Ground-state energy in 9 dimensions of matter with the exponential repulsion exp(−10r)

Identical classical particles lie in 9 dimensions at mean density 1, with the pair energy v(r) = exp(−10r). Bound e₀, the infimum of the energy per particle e over all periodic configurations, with any cell and any number of particles in it.

Bounds are rounded outwards (lower ones down, upper ones up). Gaps come from the printed bounds, and shares of the slack are rounded so that they add up.

The potential is a mixture of Gaussians, v = ∫ exp(−τr²) dμ with dμ = 5 exp(−25/τ) dτ/√(πτ³). Each is positive and has a positive transform, so it contributes at least the larger of 0 and [(π/τ)^(9/2) − 1]/2. So split v at τ = π into the narrow part s and the wide part w, with ŵ(k) = ∫₀^π (π/τ)^(9/2) exp(−π²k²/τ) dμ. Poisson summation gives
e = b + ½ Σ n s(r) + ½ Σ m ŵ(k),
where n is the mean number of partners at distance r, m ≥ 0 is the Bragg intensity at |k| > 0 (1 for each reciprocal vector of a lattice), and transforms use exp(−2πik·x). Both sums are nonnegative, as in Onsager's argument, so e₀ ≥ b = [ŵ(0) − w(0)]/2 ≈ (0.000122183 − 0.000066234)/2, which rounds down to 0.000027974.

The lowest six of 8 crystals, with both sums taken over all shells and their tails bounded:
crystal | first two r (n) | ½ Σ n s | first two k (m) | ½ Σ m ŵ | e, at most
D₉⁺ | 1.414 (144), 1.5 (256) | 0.00005403 | 1.414 (144), 1.5 (256) | 0.00001263 | 0.00009464
A₉⁺² | 1.344 (90), 1.503 (252) | 0.00006615 | 1.331 (90), 1.488 (90) | 0.00001420 | 0.00010833
A₉⁺⁵ | 1.331 (90), 1.488 (90) | 0.00006833 | 1.344 (90), 1.503 (252) | 0.00001411 | 0.00011042
D₉ | 1.309 (144), 1.852 (2034) | 0.00010849 | 1.08 (18), 1.527 (144) | 0.00002151 | 0.00015798
A₉ | 1.244 (90), 1.76 (1260) | 0.00014088 | 1.078 (20), 1.438 (90) | 0.00002403 | 0.00019289
D₉* | 1.08 (18), 1.527 (144) | 0.00017959 | 1.309 (144), 1.852 (2034) | 0.00001977 | 0.00022734

The sums can't both be small. For any radial Schwartz function g, Σ n g(r) − Σ m ĝ(k) = ĝ(0) − g(0), so g ≤ s and ĝ ≥ −ŵ give Cohn and Kumar's bound e₀ ≥ b + [ĝ(0) − g(0)]/2. One shell, the same in r and k, satisfies this identity for every cubic in x = πr² times e⁻ˣ if 8x² − 78x + 143 = 0 and n = m = eˣ/((4/9)x − 1). The larger root is x = 7.302, so r = 1.5246 and n = 660.63. A cubic can thus gain at most (660.63/2)(1.2372×10⁻⁷ + 3.2499×10⁻⁸), which rounds up to 5.17×10⁻⁵. With x = πr² and y = πk², the transform takes x, x², x³ times e⁻ˣ to 4.5 − y, 24.75 − 11y + y², 160.875 − 107.25y + 19.5y² − y³ times e⁻ʸ. So
g = (4.79×10⁻⁵ + (9.28×10⁻⁶)x + (1.18×10⁻⁵)x² − (1.45×10⁻⁶)x³) e⁻ˣ has
ĝ = (0.00014844125 + (1.64325×10⁻⁵)y − (1.6475×10⁻⁵)y² + (1.45×10⁻⁶)y³) e⁻ʸ.
Interval arithmetic proves both inequalities for this pair, which gains 5.0270625×10⁻⁵: e₀ ≥ 0.000078.

Optimized polynomials, verified in the same way. Gaps are relative to the upper bound. The shells (uncertified) are the first with a weight over 0.001 in the relaxed optimum, the cheapest n, m ≥ 0 that obey Poisson's formula to that degree. No configuration need have them.
degree | r (n) | k (m) | lower bound | gap | seconds
3 | 1.525 (661) | 1.525 (661) | 0.0000795 | 16% | 0.08
7 | 1.474 (437), 2.114 (7732) | 1.474 (437), 2.114 (7732) | 0.00008956 | 5.4% | 0.1
11 | 1.464 (402), 2.053 (5143) | 1.464 (402), 2.053 (5143) | 0.00009156 | 3.3% | 0.2
19 | 1.461 (391), 2.032 (4417) | 1.46 (391), 2.032 (4417) | 0.00009216 | 2.6% | 0.2
31 | 1.46 (390), 2.03 (4348) | 1.46 (390), 2.03 (4348) | 0.00009221 | 2.6% | 0.3
So 0.00009221 ≤ e₀ ≤ 0.00009464.

On the D₉⁺ crystal, the slack n (s − g)/2 or m (ŵ + ĝ)/2 of the last g is shared as 36.8% at r = 1.414, 21.6% at r = 1.5, 1.8% at r = 2, 21.1% at k = 1.414, 13.7% at k = 1.5, 1.6% at k = 2 and 3.4% farther out.

With the g of degree 31, Σ n (s − g) is at most twice the gap of 2.43×10⁻⁶ in any configuration at least as good as the best crystal here. For r ≤ 1.15, s − g ≥ 4.6×10⁻⁶, so a particle averages at most 1.1 partners there, where an ideal gas has 12. For r ≤ 1.3, s − g ≥ 3.8×10⁻⁷, so a particle averages at most 13 partners there, where an ideal gas has 35.